A massless particle in a stretched-exponential well: local-energy bounds for a nonlocal operator

In the continuum in three dimensions (ħ = c = 1), H = |p| + V(r), where |p| = √(−∇²) and V = −25e^(−√r). Bound the lowest level E for ℓ = 0, ℓ = 1 and ℓ = 3. Gaps are relative to the binding energy.

Bounds are rounded outwards (lower ones down, upper ones up). Gaps come from the printed numbers.

Dividing out r^ℓ turns each sector into the radial problem in D = 3 + 2ℓ dimensions. The kernel of |p| is negative off the diagonal, so Barta's inequality survives: E ≥ inf L, with L = V + (|p|ψ)/ψ, for any positive ψ. Take ψ = z^h Q(z), with z = a²/(a² + r²), h = (D + 1)/2 and a polynomial Q. Since z^h is the Poisson kernel, |p| acts on it by a derivative in a, and further derivatives give |p|z^(h+j) = z^h Tⱼ(z)/a, with T₀ = 2hz − 1 and Tⱼ₊₁ = Tⱼ + [Tⱼ/2 − (1 − z)(hTⱼ + zTⱼ′)]/(h + j). For each number of terms, a is chosen anew and linear programs choose Q, which is rounded to integers, and interval arithmetic proves each infimum. The tables show L at a few radii, the Ritz upper bound from the same functions, and the gap between the two bounds.

For ℓ = 0, D = 3, and the recursion starts with T₀ = −1 + 4z, T₁ = −1/4 − 2z + 6z², T₂ = −1/8 − z/2 − 3z² + 8z³ and T₃ = −5/64 − z/4 − 3z²/4 − 4z³ + 10z⁴.
- a = 0.25 and Q = 1 give L = V + (−4 + 16z) ≥ −13.2, tightest at r ≈ 0 and 0.56. This ψ has ⟨|p|⟩ = 6 and ⟨V⟩ ≈ −16.202.
- a = 0.25 and Q = 14 − 24z + 15z² give L = V + (−79 + 772z − 1512z² + 960z³)/(2Q) ≥ −11.29, tightest at r ≈ 0.18 and 0.62.
- a = 0.25 and Q = 131 − 342z + 393z² − 22z³ − 321z⁴ + 192z⁵ give L ≥ −10.89, tightest at r ≈ 0.13, 0.27 and 0.58.
- With two or four terms the search removed under 15% of the error, so no bound is listed.
terms | L(0.06) | L(0.2) | L(0.4) | L(0.8) | L(2) | lower | upper | gap | lower bound's time
1 | −8.4 | −10.2 | −12.8 | −12.8 | −9.8 | −13.2 | −10.20 | 28% | 10 ms
3 | −7.84 | −11.21 | −10.92 | −11.12 | −8.55 | −11.29 | −10.733 | 5.2% | 0.3 s
6 | −9.06 | −10.80 | −10.82 | −10.70 | −8.24 | −10.89 | −10.743 | 1.4% | 0.4 s
With up to eight terms Ritz reaches −10.745, which leaves a gap of 1.4% of the binding energy, itself about 10.7.

For ℓ = 1, D = 5, and the recursion starts with T₀ = −1 + 6z, T₁ = −1/6 − 2z + 8z², T₂ = −1/16 − 3z/8 − 3z² + 10z³ and T₃ = −1/32 − 3z/20 − 3z²/5 − 4z³ + 12z⁴.
- a = 0.3 and Q = 1 give L = V + (−10 + 60z)/3 ≥ −11.1, tightest at r ≈ 0.77. This ψ has ⟨|p|⟩ = 25/3 and ⟨V⟩ ≈ −15.135.
- a = 0.4 and Q = 8 − 17z + 12z² give L = V + (−355 + 4650z − 10320z² + 7200z³)/(24Q) ≥ −8.72, tightest at r ≈ 0 and 0.32.
- a = 0.4 and Q = 16 − 28z + 12z² + 7z³ give L = V + (−5905 + 70296z − 126816z² + 44160z³ + 40320z⁴)/(192Q) ≥ −8.6, tightest at r ≈ 0, 0.31 and 0.90.
- a = 0.4 and Q = 131 − 384z + 434z² + 40z³ − 459z⁴ + 264z⁵ give L ≥ −8.253, tightest at r ≈ 0.23 and 0.43.
- With two terms the search removed under 15% of the error, so no bound is listed.
terms | L(0.1) | L(0.3) | L(0.6) | L(1.2) | L(3) | lower | upper | gap | lower bound's time
1 | −3.56 | −7.79 | −10.86 | −10.52 | −7.56 | −11.1 | −6.801 | 53% | 10 ms
3 | −4.24 | −8.70 | −8.23 | −8.27 | −5.92 | −8.72 | −8.172 | 6.7% | 0.3 s
4 | −4.27 | −8.55 | −8.32 | −8.40 | −6.01 | −8.6 | −8.179 | 5.1% | 0.3 s
6 | −5.660 | −8.193 | −8.211 | −8.044 | −5.765 | −8.253 | −8.1802 | 0.89% | 0.5 s
With up to eight terms Ritz reaches −8.1814, which leaves a gap of 0.88% of the binding energy, itself about 8.18.

For ℓ = 3, D = 9, and the recursion starts with T₀ = −1 + 10z, T₁ = −1/10 − 2z + 12z², T₂ = −1/40 − z/4 − 3z² + 14z³ and T₃ = −1/112 − z/14 − 3z²/7 − 4z³ + 16z⁴.
- a = 0.5 and Q = 1 give L = V + (−2 + 20z) ≥ −7.5, tightest at r ≈ 1.3. This ψ has ⟨|p|⟩ = 9 and ⟨V⟩ ≈ −12.768.
- a = 0.6 and Q = 6 − 17z + 14z² give L = V + (−93 + 1810z − 4920z² + 3920z³)/(12Q) ≥ −5.79, tightest at r ≈ 1.5.
- a = 0.6 and Q = 134 − 823z + 2232z² − 3141z³ + 2220z⁴ − 614z⁵ give L ≥ −5.289, tightest at r ≈ 0, 0.41, 0.74 and 1.5.
- With two or four terms the search removed under 15% of the error, so no bound is listed.
terms | L(0.2) | L(0.5) | L(1) | L(2.5) | L(5) | lower | upper | gap | lower bound's time
1 | −0.74 | −4.33 | −7.20 | −6.37 | −4.47 | −7.5 | −3.768 | 72% | 10 ms
3 | 0.70 | −5.67 | −5.37 | −5.28 | −3.66 | −5.79 | −5.133 | 13% | 0.3 s
6 | −0.091 | −5.130 | −5.191 | −4.881 | −3.392 | −5.289 | −5.2047 | 1.6% | 1.2 s
With up to eight terms Ritz reaches −5.2049, which leaves a gap of 1.6% of the binding energy, itself about 5.21.

The step from ℓ = 0 to ℓ = 1 is between 2.49 and 2.71.